Bounds on the charge gap of 2,6-naphthoquinodimethane in the Hubbard model

The molecule is C₁₂H₁₀, with the SMILES C=C1C=CC2=CC(=C)C=CC2=C1. Its 12 carbons, numbered in that order, have one π orbital each, and the 13 bonds are 1–2–…–8, 9–10–11–12, 2–12, 5–11 and 7–9. The Hamiltonian is H = −t Σ hᵢⱼ + U Σ nᵢ↑nᵢ↓, where hᵢⱼ = Σσ (c†ᵢσ cⱼσ + h.c.) hops along a bond. Here t = 1 and U = 6, so energies are in units of t.

E(N) is the lowest energy of this finite lattice model with N π electrons and any spin. We bound Δ = E(13) + E(11) − 2E(12), the model's ionization energy less its electron affinity.

Bounds are rounded outwards (lower ones down, upper ones up). Differences and percentages come from the printed numbers.

The Hückel levels are ±2.3581, ±1.8523, ±1.3286, ±1.3109, ±0.6998 and ±0.1879, so 12 free electrons close a shell below a gap of 0.3758. Atom by atom, the frontier orbitals are (0.54, 0.10, −0.19, −0.14, 0.16, 0.33, −0.10, −0.54, 0.19, 0.14, −0.16, −0.33) at −0.1879 and (0.54, −0.10, −0.19, 0.14, 0.16, −0.33, −0.10, 0.54, −0.19, 0.14, 0.16, −0.33) at 0.1879. The graph is bipartite, so particle–hole symmetry gives E(13) = E(11) + 6.

energy | N = 11 | N = 12 | N = 13 | second difference
free electrons | −15.2873 | −15.4752 | −15.2873 | 0.3758
least interaction energy | 0 | 0 | 6 | 6
best determinant found (upper bounds) | −5.118 | −4.174 | 0.882 | 4.112
Lanczos vector (upper bounds) | −6.828 | −5.277 | −0.828 | 2.898

The Lanczos vectors have spins 1/2, 0 and 1/2. To prove Δ > 0, lower bounds on E(11) and E(13) must add up to more than 2×(−5.277) = −10.554. For each N we minimize ⟨H⟩ over moments for which ⟨A†B⟩ is a positive semidefinite matrix and ⟨A†(Σnᵢ − N)⟩ = 0, averaging over the symmetry (1↔8, 2↔7, 3↔9, 4↔10, 5↔11, 6↔12), and verify the dual solution in interval arithmetic. For N = 11 and 13 every multiplet has a member with total Sᶻ = ½, so that is fixed too. Rung 0 draws A and B from 1, cᵢσ, nᵢ, nᵢ↑nᵢ↓, cᵢ↑cᵢ↓ and the spins Sᵢ, and each later rung adds a family, all together with adjoints, spin-rotated images and i ↔ j.

rung | added | most moments | seconds | E(11) ≥ | E(12) ≥ | E(13) ≥ | Δ ≥ | Δ ≤
0 | – | 468 | 0.8 | −15.288 | −15.475 | −9.288 | −14.022 | 23.294
1 | nᵢ↓cᵢ↑ on the 12 atoms | 672 | 1.2 | −8.587 | −6.682 | −2.587 | −0.620 | 5.708
2 | Sᶻᵢcⱼ↑ + S⁻ᵢcⱼ↓ on the 13 bonds | 1525 | 8.4 | −7.783 | −5.946 | −1.783 | 0.988 | 4.236
3 | Sᶻᵢcₖ↑ + S⁻ᵢcₖ↓ on the 18 pairs i, k two bonds apart | 3715 | 69 | −7.547 | −5.609 | −1.547 | 1.460 | 3.562
4 | Sᵢ×Sⱼ on the 13 bonds | 3846 | 76 | −7.546 | −5.603 | −1.546 | 1.462 | 3.550

Rung 2 is the first to prove Δ > 0. By the last, 12 electrons are favoured over both 11 and 13 for every chemical potential between −5.277 + 7.546 = 2.269 and −1.546 + 5.277 = 3.731. From rung 2 on, the interaction provably widens the free gap of 0.3758. Rung 3 shows that the determinants' 4.112 is too high. The last brackets on the three energies are 0.718, 0.326 and 0.718 wide, which makes that on Δ 2.088 wide, or 72% of the trial states' |Δ|.

Rung 2 gives these bounds when it is told less about the sector.

rung 2 with | E(11) ≥ | E(12) ≥ | E(13) ≥ | Δ ≥ | Δ ≤
no condition on Sᶻ | −7.814 | −5.946 | −1.814 | 0.926 | 4.236
only ⟨Σnᵢ⟩ = N | −7.814 | −5.946 | −1.814 | 0.926 | 4.236

These are some of the last rung's uncertified moments, with the symmetry-averaged trial states' in brackets.

moment | N = 11 | N = 12 | N = 13
⟨n₁⟩ | 0.952 (0.946) | 1.000 (1.000) | 1.048 (1.054)
⟨n₂⟩ | 0.903 (0.907) | 1.000 (1.000) | 1.097 (1.093)
⟨n₃⟩ | 0.925 (0.942) | 1.000 (1.000) | 1.075 (1.058)
⟨n₄⟩ | 0.922 (0.935) | 1.000 (1.000) | 1.078 (1.065)
⟨n₅⟩ | 0.889 (0.873) | 1.000 (1.000) | 1.111 (1.127)
⟨n₆⟩ | 0.909 (0.897) | 1.000 (1.000) | 1.091 (1.103)
Σ⟨nᵢ↑nᵢ↓⟩ | 0.554 (0.618) | 0.753 (0.737) | 1.554 (1.618)

For other values of U rung 2 gives:

U | E(11) | E(12) | E(13) | Δ ≥ | trial Δ | Δ ≤
1 | [−13.100, −12.994] | [−12.854, −12.731] | [−12.100, −11.994] | 0.262 | 0.474 | 0.720
2 | [−11.416, −11.109] | [−10.768, −10.471] | [−9.416, −9.109] | 0.110 | 0.724 | 1.318
4 | [−9.149, −8.433] | [−7.800, −7.215] | [−5.149, −4.433] | 0.132 | 1.564 | 2.734
8 | [−6.893, −5.839] | [−4.743, −4.107] | [1.107, 2.161] | 2.428 | 4.536 | 5.808
16 | [−5.225, −4.146] | [−2.545, −2.136] | [10.775, 11.854] | 9.822 | 11.980 | 12.798